Choosing N-representability conditions beyond P, Q and G: 8 electrons in 6 orbitals of the molecule OC1=NCO1 with its O1–C2 bond stretched to 3.20 Å

The molecule C₂H₃NO₂ (SMILES OC1=NCO1, with its heavy atoms numbered from the left), with its O1–C2 bond stretched from 1.31 to 3.20 Å. Bond lengths in Å: O1–H6 0.97. We keep 8 electrons in 6 localized RHF/6-31G* orbitals, and freeze the other 30. Filled in the mean field: 1 = σ(O1–H6), 2 = sp(O1), 3 = p(O1), 4 = σ(O1–C2). Empty: 5 = σ*(O1–C2), 6 = σ*(O1–H6).

H = Σ h_pq E_pq + ½ Σ (pq|rs)(E_pq E_rs − δ_qr E_ps), where E_pq = a_p†a_q + b_p†b_q, and a and b annihilate up and down electrons. Our bounds are for this finite model, defined by these rounded integrals, with h_pq = h_qp, (pq|rs) = (qp|rs) = (rs|pq) and all others zero. Repulsion integrals under 5 were replaced by their mean field. All energies are in millihartree.
h11 = −5003, h22 = −5139, h33 = −4759, h44 = −3329, h55 = −3007, h66 = −3464, h12 = −398, h14 = −18, h15 = −1, h16 = −879, h24 = −27, h25 = −25, h26 = 11, h45 = −1329, h46 = −12, h56 = −10
(11|11) = 858, (11|22) = 570, (11|33) = 660, (11|44) = 412, (11|55) = 375, (11|66) = 708, (22|22) = 877, (22|33) = 736, (22|44) = 457, (22|55) = 422, (22|66) = 510, (33|33) = 783, (33|44) = 439, (33|55) = 404, (33|66) = 555, (44|44) = 436, (44|55) = 423, (44|66) = 358, (55|55) = 430, (55|66) = 327, (66|66) = 665
(12|12) = 22, (13|13) = 60, (14|14) = 29, (15|15) = 25, (16|16) = 180, (23|23) = 120, (24|24) = 57, (25|25) = 54, (26|26) = 41, (34|34) = 19, (35|35) = 17, (36|36) = 26, (45|45) = 217, (46|46) = 12, (56|56) = 11
(11|12) = 41, (11|16) = 98, (11|24) = −5, (11|26) = 60, (11|45) = 217, (11|46) = 6, (22|12) = −7, (22|15) = −5, (22|16) = 167, (22|24) = −7, (22|26) = −69, (22|45) = 246, (22|56) = −7, (33|12) = 39, (33|16) = 172, (33|45) = 234, (44|12) = 18, (44|14) = 7, (44|15) = 6, (44|16) = 85, (44|24) = 12, (44|25) = 13, (44|45) = 33, (55|12) = 16, (55|14) = 5, (55|16) = 82, (55|24) = 8, (55|25) = 10, (66|12) = 15, (66|16) = 19, (66|26) = 49, (66|45) = 174, (66|46) = 6
(12|16) = 29, (12|26) = 20, (12|45) = 17, (13|23) = 50, (13|36) = 32, (14|15) = 26, (14|24) = 24, (14|25) = 23, (14|46) = 14, (14|56) = 14, (15|24) = 22, (15|25) = 21, (15|46) = 13, (15|56) = 14, (16|26) = −17, (16|45) = 72, (23|36) = 23, (24|25) = 55, (24|46) = 9, (24|56) = 10, (25|46) = 9, (25|56) = 10, (34|35) = 18, (46|56) = 11

How cheaply can we bound the energy E of the lowest singlet to within 0.2? The variational 2-RDM (two-electron reduced density matrix) lower bound, or bootstrap, is a semidefinite program. Its unknowns are the one- and two-body moments (expectation values), and it minimizes ⟨H⟩ under conditions that the true state meets. The moments that it finds, the minimizer, need not be those of any state. They can be taken real, and averaged over spin rotations and the changes of orbitals' signs that leave H unchanged. We start with the sum rules ⟨N⟩ = 8, ⟨E_pq N⟩ = 8⟨E_pq⟩ and ⟨S²⟩ = 0, and with ⟨O†O⟩ ≥ 0 for every O that removes two electrons (the P condition), adds two (Q) or moves one (G). At each step we try further conditions, going on to larger ones, up to a limit, if none gains much. We shortlist them by their results, and from that list keep the cheapest that meets the target, or else the cheapest that gains at least nine tenths as much as the best.

For orbital 1, say, α1 = a1†a1, β1 = b1†b1, α1′ = 1 − α1, n1 = E11, m1 = 2 − n1, S1 is its spin, and z1, s1 and d1 project on zero, single and double occupation. A configuration lists the number of electrons in each orbital. The upper bound comes from a trial state, here the lowest singlet eigenvector, at −21179.044. Its main configurations, with their weights rounded down, are 222200 72.1%, 222020 25.9%, 022202 0.60%, 222110 0.29%, 022022 0.24%, 122111 0.18%. Numbers are computed in floating point unless they are called proved. Proved bounds are rounded outwards. Unproved energies and gains can be off by 1 in their last digit, as we round them so that they add up. Working uses the printed numbers, an expectation value given without working uses the unrounded moments, and a 0 may be a small number rounded.

Step 1. P, Q and G give −21181.949, which leaves a gap of 2.905. We show a few of the moments, rounded, in units of 10⁻⁴. We mostly pick ones that differ a lot from the trial state's, or that a test below depends on.
moment | meaning | trial state | minimizer
d6 | σ*(O1–H6) doubly occupied | 104 | 125
m3 | holes in p(O1) | 5 | 144
m1n6 | holes in σ(O1–H6) times electrons in σ*(O1–H6) | 386 | 449
m3n6 | holes in p(O1) times electrons in σ*(O1–H6) | 9 | 73
S3·S5 | spin correlation of p(O1) and σ*(O1–C2) | 0 | −67
E54 | an electron from σ(O1–C2) to σ*(O1–C2) | −250 | −193
E61E54 | electrons from σ(O1–H6) to σ*(O1–H6) and from σ(O1–C2) to σ*(O1–C2) | −475 | −667
Against the trial state, the minimizer changes the terms of H that move no electrons by +3.62. Among the others, it saves most on moving an electron from σ(O1–C2) to σ*(O1–C2) (−4.04), then two electrons from σ(O1–H6) and σ(O1–C2) to σ*(O1–C2) and σ*(O1–H6) (−3.52), then a pair from σ(O1–H6) to σ*(O1–H6) (−1.70).

To find the numbered tests, we scan thousands of simple inequalities at the minimizer, and pick a few that it breaks, favouring short ones with a large estimated gain. For contrast, we sometimes add one that it meets.

(1) X = α1′ + α2′ + β3′ − α6 takes integer values, so X(X − 1) ≥ 0.
⟨½X(X − 1)⟩ = ⟨α6 + α1′α2′ + α1′β3′ − α1′α6 + α2′β3′ − α2′α6 − β3′α6⟩ = 129 + 0 + 8 − 113 + 0 − 12 − 20 = −8, which is impossible. The trial state gives 6.2. Mixing in 8/14.2 ≈ 56% of the trial state would repair it, so alone it can close at most that much of the gap.

Erdahl's T2 condition is ⟨O†O + OO†⟩ ≥ 0 for any sum O of products of a creator followed by two annihilators. The three-body terms cancel.
(2) This tests the amplitude for moving two electrons from σ(O1–H6) and σ(O1–C2) to σ*(O1–C2) and σ*(O1–H6) with the T2 operators u = b6†a4a6, v = b1†a5a6 and w = b6†a1a5, writing (u,v) for ⟨u†v + vu†⟩.
(u,u) = ⟨α4α6β6′ + α4′α6′β6⟩ = ⟨α6 − α4′α6 + α4′β6 − α6β6⟩ = 129 − 44 + 42 − 125 = 2
(v,v) = ⟨β1′α5α6 + β1α5′α6′⟩ = ⟨1 − β1′ − α5 − α6 + β1′α5 + β1′α6 + α5α6⟩ = 10000 − 116 − 2712 − 129 + 53 + 112 + 57 = 7265
(w,w) = ⟨α1α5β6′ + α1′α5′β6⟩ = ⟨α5 − α1′α5 + α1′β6 − α5β6⟩ = 2712 − 55 + 112 − 62 = 2707
(u,v) = ⟨−a5†b6†b1a4⟩ = 320
(u,w) = ⟨a4†a6†a5a1⟩ = −212
(v,w) = ⟨a6†b6†b1a1⟩ = −964
For O = 20u − v + w, (O,O) = 400(2) + 7265 + 2707 − 40(320) + 40(−212) − 2(−964) = −8580, which is impossible. The trial state gives 3245. So alone it can close at most 8580/11825 ≈ 73% of the gap.

T1 is like T2, but for products of three annihilators. T2′ extends T2 by letting each of its two squares add its own single annihilators, on any of the same orbitals, to O. Braces limit O to some orbitals. Three sets in braces give the orbitals for each of O's three factors. Doublet or quartet limits O to that spin. We can ask that a few orbitals have a positive reduced density matrix, with only the electron numbers and spins that the other orbitals can complete. Its higher moments are new unknowns, shared with any other condition on those orbitals.
A condition's cost is its number of Lagrange multipliers: one for an equation or inequality, and r(r + 1)/2 for each spin block with r rows, which makes 2034 for P, Q and G. Its least eigenvalue is that of its matrix at the current minimizer, in the moments' units, with a row for each distinct product of operators. Its gain is the rise in the bound when we add it and solve again. A density matrix has a row for each allowed state. Higher moments are chosen to make the least eigenvalue as large as possible, even where kept conditions share them.
To search for good orbitals for a type of condition, we estimate the gains of many choices, solve with up to three of the most promising, and list the best. Other candidates may just take the orbitals of a numbered test. In all we solve with 14 conditions, and list 6.
condition | cost | least eigenvalue | gain
(2) alone | 1 | – | 0.452
(1) alone | 1 | – | 0.096
quartet T2 on {5,6}†{1,6}{4,6} | 21 | −14 | 0.523
T1 on {1,3,6} | 37 | −5.5 | 0.046
density matrix of {1,3,6} | 91 | −2.3 | 0.328
T2′ on {4,6}†{6}{1,4} | 115 | −8.5 | 0.046
We keep quartet T2 on {5,6}†{1,6}{4,6}, and the gap falls to 2.382.

Step 2.
moment | meaning | trial state | minimizer
m3 | holes in p(O1) | 5 | 184
z1 | σ(O1–H6) empty | 86 | 98
S3·S5 | spin correlation of p(O1) and σ*(O1–C2) | 0 | −80
E54 | an electron from σ(O1–C2) to σ*(O1–C2) | −250 | −177
E61E54 | electrons from σ(O1–H6) to σ*(O1–H6) and from σ(O1–C2) to σ*(O1–C2) | −475 | −692

(3) This tests the amplitude for moving two electrons from σ(O1–H6) and σ(O1–C2) to σ*(O1–C2) and σ*(O1–H6) with the T2 operators u = b1†a1a5, v = b1†a4a6 and w = b6†a1a4.
(u,u) = ⟨α1β1′α5 + α1′β1α5′⟩ = ⟨α1′ − α1′β1′ − α1′α5 + β1′α5⟩ = 112 − 98 − 51 + 50 = 13
(v,v) = ⟨β1′α4α6 + β1α4′α6′⟩ = ⟨α4′ − β1′α4′ + β1′α6 − α4′α6⟩ = 2619 − 45 + 107 − 45 = 2636
(w,w) = ⟨α1α4β6′ + α1′α4′β6⟩ = ⟨1 − α1′ − α4′ − β6 + α1′α4′ + α1′β6 + α4′β6⟩ = 10000 − 112 − 2619 − 129 + 36 + 107 + 43 = 7326
(u,v) = ⟨a4†a6†a5a1⟩ = −201
(u,w) = ⟨−a5†b6†b1a4⟩ = 310
(v,w) = ⟨a6†b6†b1a1⟩ = −942
For O = 20u + v − w, (O,O) = 400(13) + 2636 + 7326 + 40(−201) − 40(310) − 2(−942) = −3394, which is impossible. The trial state gives 5367. So alone it can close at most 3394/8761 ≈ 39% of the gap.

(4) The spin of σ(O1–H6) can't pair fully with sp(O1) and σ(O1–C2) at once. They have spin j ≤ 1, and its product with a spin ½ is at least −(j + 1)/2. So S1·(S2 + S4) ≥ −s1.
⟨s1 + S1·S2 + S1·S4⟩ = 4, so it holds. The trial state gives 12.1.

We solve with 15 conditions, and list 8.
condition | cost | least eigenvalue | gain
(3) alone | 1 | – | 0.068
(2) alone | 1 | – | 0.056
(3) with any coefficients | 6 | −9.8 | 0.106
T1 on {4,5,6} | 37 | −13 | 0.025
quartet T2 on {1,6}†{1,5,6}{4,5,6} | 78 | −18 | 0.421
density matrix of {1,2,4} | 91 | −0.08 | 0.008
density matrix of {1,2,6} | 91 | −0.64 | 0.272
T2′ on {1}†{4,5}{4,5,6} | 142 | −8.7 | 0.032
The last addition has cut the gain of (2) from 0.452 to 0.056. We keep quartet T2 on {1,6}†{1,5,6}{4,5,6}, and the gap falls to 1.961.

Step 3.
moment | meaning | trial state | minimizer
m3 | holes in p(O1) | 5 | 199
S3·S5 | spin correlation of p(O1) and σ*(O1–C2) | 0 | −87
S4·S6 | spin correlation of σ(O1–C2) and σ*(O1–H6) | 1 | 11
E54 | an electron from σ(O1–C2) to σ*(O1–C2) | −250 | −171
E53E34 | electrons from p(O1) to σ*(O1–C2) and from σ(O1–C2) to p(O1) | 0 | −90

(5) The spin of σ(O1–C2) can couple to σ*(O1–H6) only while that holds one electron, and S4·S6 is −¾ in a singlet and ¼ in a triplet. So S4·S6 ≤ ¼ s6.
⟨¼ s6 − S4·S6⟩ = ¼(29) − 11 = −3.75, which is impossible. The trial state gives 4.9.

(6) This tests the amplitude for moving an electron from σ(O1–C2) to σ*(O1–C2) with the T2 operators u = b3†a3a5, v = b3†a3a4, w = b6†a5a6 and x = b4†a4a5.
(u,u) = ⟨α3β3′α5 + α3′β3α5′⟩ = ⟨α3′ − α3′β3′ − α3′α5 + β3′α5⟩ = 34
(v,v) = ⟨α3β3′α4 + α3′β3α4′⟩ = ⟨β3′ − α3′β3′ + α3′α4′ − β3′α4′⟩ = 57
(w,w) = ⟨α5α6β6′ + α5′α6′β6⟩ = ⟨β6 + α5α6 − α5β6 − α6β6⟩ = 3
(x,x) = ⟨α4β4′α5 + α4′β4α5′⟩ = ⟨α4′ − α4′β4′ − α4′α5 + β4′α5⟩ = 53
(u,v) = ⟨−a5†a4α3′ + a5†a4β3′⟩ = 46
(u,w) = ⟨a3†b6†b3a6⟩ = 5
(u,x) = ⟨−a3†b4†b3a4⟩ = −35
(v,w) = 0
(v,x) = ⟨a5†b3†b4a3⟩ = −46
(w,x) = ⟨a4†b6†b4a6⟩ = −7
For O = 6u − 5v − 5w − x, (O,O) = 36(34) + 25(57) + 25(3) + 53 − 60(46) − 60(5) − 12(−35) + 50(0) + 10(−46) + 10(−7) = −393, which is impossible. The trial state gives 39.

We solve with 23 conditions, and list 11.
condition | cost | least eigenvalue | gain
(6) alone | 1 | – | 0.070
(6) with any coefficients | 10 | −4.6 | 0.085
density matrix of {4,6} | 15 | −2.6 | 0.040
T1 on {4,5,6} | 37 | −16 | 0.110
T2′ on {4}†{1}{6} | 37 | −2.3 | 0.003
quartet T2 on {3,6}†{3,5,6}{4,5,6} | 78 | −4.2 | 0.067
density matrix of {4,5,6} | 91 | −2.0 | 0.321
T1 on {1,2,3,6} | 220 | −6.7 | 0.355
density matrices of {1,2,6}, {1,4,5} and {4,5,6} | 273 | −2.0 | 0.580
quartet T2 on {1,4,5,6} | 300 | −9.6 | 0.286
T2′ on {1,6}†{4,5}{4,5,6} | 321 | −21 | 0.254
The last addition has raised the gain of T1 on {4,5,6} from 0.025 to 0.110. We keep the density matrices of {1,2,6}, {1,4,5} and {4,5,6}, and the gap falls to 1.381.

Step 4. The unit is now 10⁻⁵.
moment | meaning | trial state | minimizer
m3 | holes in p(O1) | 53 | 494
S3·S5 | spin correlation of p(O1) and σ*(O1–C2) | 0 | −193
E54 | an electron from σ(O1–C2) to σ*(O1–C2) | −2496 | −2349
E53E34 | electrons from p(O1) to σ*(O1–C2) and from σ(O1–C2) to p(O1) | 0 | −175
E61E54 | electrons from σ(O1–H6) to σ*(O1–H6) and from σ(O1–C2) to σ*(O1–C2) | −4754 | −6126
Against the trial state, the minimizer changes the terms of H that move no electrons by +1.92. Among the others, it saves most on moving two electrons from σ(O1–H6) and σ(O1–C2) to σ*(O1–C2) and σ*(O1–H6) (−1.78), then an electron from σ(O1–C2) to σ*(O1–C2) (−1.45), then a pair from σ(O1–H6) to σ*(O1–H6) (−0.57).

(7) This tests the amplitude for moving an electron from σ(O1–C2) to σ*(O1–C2) with the T2 operators u = b3†a3a5, v = b3†a3a4 and w = b6†a5a6.
(u,u) = ⟨α3β3′α5 + α3′β3α5′⟩ = ⟨α3′ − α3′β3′ − α3′α5 + β3′α5⟩ = 247 − 77 − 238 + 110 = 42
(v,v) = ⟨α3β3′α4 + α3′β3α4′⟩ = ⟨β3′ − α3′β3′ + α3′α4′ − β3′α4′⟩ = 247 − 77 + 12 − 83 = 99
(w,w) = ⟨α5α6β6′ + α5′α6′β6⟩ = ⟨β6 + α5α6 − α5β6 − α6β6⟩ = 1259 + 356 − 438 − 1129 = 48
(u,v) = ⟨−a5†a4α3′ + a5†a4β3′⟩ = −9 + 106 = 97
(u,w) = ⟨a3†b6†b3a6⟩ = 16
(v,w) = 0
For O = 3u − 2v − w, (O,O) = 9(42) + 4(99) + 48 − 12(97) − 6(16) + 4(0) = −438, which is impossible. The trial state gives 12.1.

We solve with 24 conditions, and list 11.
condition | cost | least eigenvalue | gain
(7) with any coefficients | 6 | −33 | 0.031
density matrix of {1,4,6} | 91 | −9.5 | 0.071
T1 on {1,2,3,6} | 220 | −39 | 0.167
density matrices of {1,4,6}, {1,5,6} and {3,4,5} | 273 | −13 | 0.095
quartet T2 on {1,2,4,6}†{1,5,6}{4,5,6} | 300 | −136 | 0.311
T2′ on {1,6}†{1,6}{4,5} | 336 | −47 | 0.012
density matrices of {1,2,4}, {1,4,6}, {1,5,6} and {3,4,5} | 364 | −13 | 0.125
quartet T2 on {1,2,6}†{1,4,5,6}{2,4,5,6} | 465 | −63 | 0.449
T2′ on {1,4,6} | 606 | −50 | 0.019
T2′ on {1,2,5}†{1,4,6}{1,4,6} | 748 | −71 | 0.217
T1 on {1,2,3,5,6} | 875 | −51 | 0.262
We keep quartet T2 on {1,2,6}†{1,4,5,6}{2,4,5,6}, and the gap falls to 0.932.

Step 5. The unit is now 10⁻⁴.
moment | meaning | trial state | minimizer
m3 | holes in p(O1) | 5 | 61
n5n6 | electrons in σ*(O1–C2) times electrons in σ*(O1–H6) | 143 | 171
S3·S5 | spin correlation of p(O1) and σ*(O1–C2) | 0 | −24
E51E56 | electrons from σ(O1–H6) to σ*(O1–C2) and from σ*(O1–H6) to σ*(O1–C2) | 0 | −31
E61E54 | electrons from σ(O1–H6) to σ*(O1–H6) and from σ(O1–C2) to σ*(O1–C2) | −475 | −619

(8) This tests the amplitude for moving two electrons from σ(O1–H6) and σ*(O1–H6) to σ*(O1–C2) with the T2 operators u = b5†a1a6 and v = b6†a5a6.
(u,u) = ⟨α1β5′α6 + α1′β5α6′⟩ = ⟨α6 + α1′β5 − α1′α6 − β5α6⟩ = 124 + 34 − 102 − 48 = 8
(v,v) = ⟨α5α6β6′ + α5′α6′β6⟩ = ⟨β6 + α5α6 − α5β6 − α6β6⟩ = 124 + 38 − 48 − 110 = 4
(u,v) = ⟨−a5†b5†b6a1⟩ = 15
For O = u − v, (O,O) = 8 + 4 − 2(15) = −18, which is impossible. The trial state gives 11.5.

We solve with 17 conditions, and list 10.
condition | cost | least eigenvalue | gain
(8) with any coefficients | 3 | −9.7 | 0.013
T2 on {5,6}†{6}{1,5} | 46 | −10 | 0.014
T1 on {1,2,3,6} | 220 | −3.3 | 0.114
quartet T2 on {1,2,4,6}†{1,5,6}{4,5,6} | 300 | −13 | 0.079
quartet T2 on {1,2,5,6}†{1,4,5,6}{2,4,5,6} | 820 | −24 | 0.191
T2′ on {1,2,5}†{4,5,6}{2,4,5,6} | 1711 | −3.6 | 0.165
quartet T2 on {1,2,5,6}†{1,3,4,5,6}{2,3,4,5,6} | 1830 | −24 | 0.191
all of T1 | 2695 | −23 | 0.387
T2′ on {1,4,5,6} | 2928 | −28 | 0.222
T2′ on {1,4,5,6}†{1,4,5}{2,4,5,6} | 4761 | −26 | 0.319
We keep all of T1, and the gap falls to 0.545.

Step 6.
moment | meaning | trial state | minimizer
m3 | holes in p(O1) | 5 | 61
m3n5 | holes in p(O1) times electrons in σ*(O1–C2) | 4 | 84
S3·S5 | spin correlation of p(O1) and σ*(O1–C2) | 0 | −27
E54 | an electron from σ(O1–C2) to σ*(O1–C2) | −250 | −226
E61E54 | electrons from σ(O1–H6) to σ*(O1–H6) and from σ(O1–C2) to σ*(O1–C2) | −475 | −546

We solve with 4 conditions, and list 3.
condition | cost | least eigenvalue | gain
density matrices of {1,4,5,6} and {2,4,5,6} | 1014 | −0.56 | 0.363
T2′ on {1,4,5,6}†{1,4,5}{2,4,5,6} | 4761 | −9.6 | 0.203
T2′ on {1,4,5,6}†{4,5,6}{1,2,4,5,6} | 5131 | −9.7 | 0.250
We keep the density matrices of {1,4,5,6} and {2,4,5,6}, and the gap falls to 0.182.

These six additions cost 4546, and meet the target. Leaving out each addition in turn would lose 0.000, 0.000, 0.035, 0.062, 0.110 and 0.363. So quartet T2 on {1,6}†{1,5,6}{4,5,6}, the costliest that the target can spare, could now be dropped, which would save 78 and leave a gap of 0.182. For comparison, P, Q and G would leave 1.071 with all of T1 at a cost of 2695, or 0.031 with all of T2′ at a cost of 30201.

For the conditions that we kept, the Lagrange multipliers write H as a constant plus terms with nonnegative expectation values (a sum-of-squares certificate, too long to print). Rounding them and the trial state, checking in exact arithmetic and rounding the result outwards proves −21179.226 ≤ E ≤ −21179.043.
Evaluating the certificate in the trial state shows where the remaining gap is, rounded so as to add up: 0.005 in P, 0.037 in Q, 0.054 in G, 0.014 in the density matrices of {1,2,6}, {1,4,5} and {4,5,6}, 0.017 in quartet T2 on {1,2,6}†{1,4,5,6}{2,4,5,6}, 0.040 in all of T1 and 0.015 in the density matrices of {1,4,5,6} and {2,4,5,6}. The other conditions have under 0.001 each.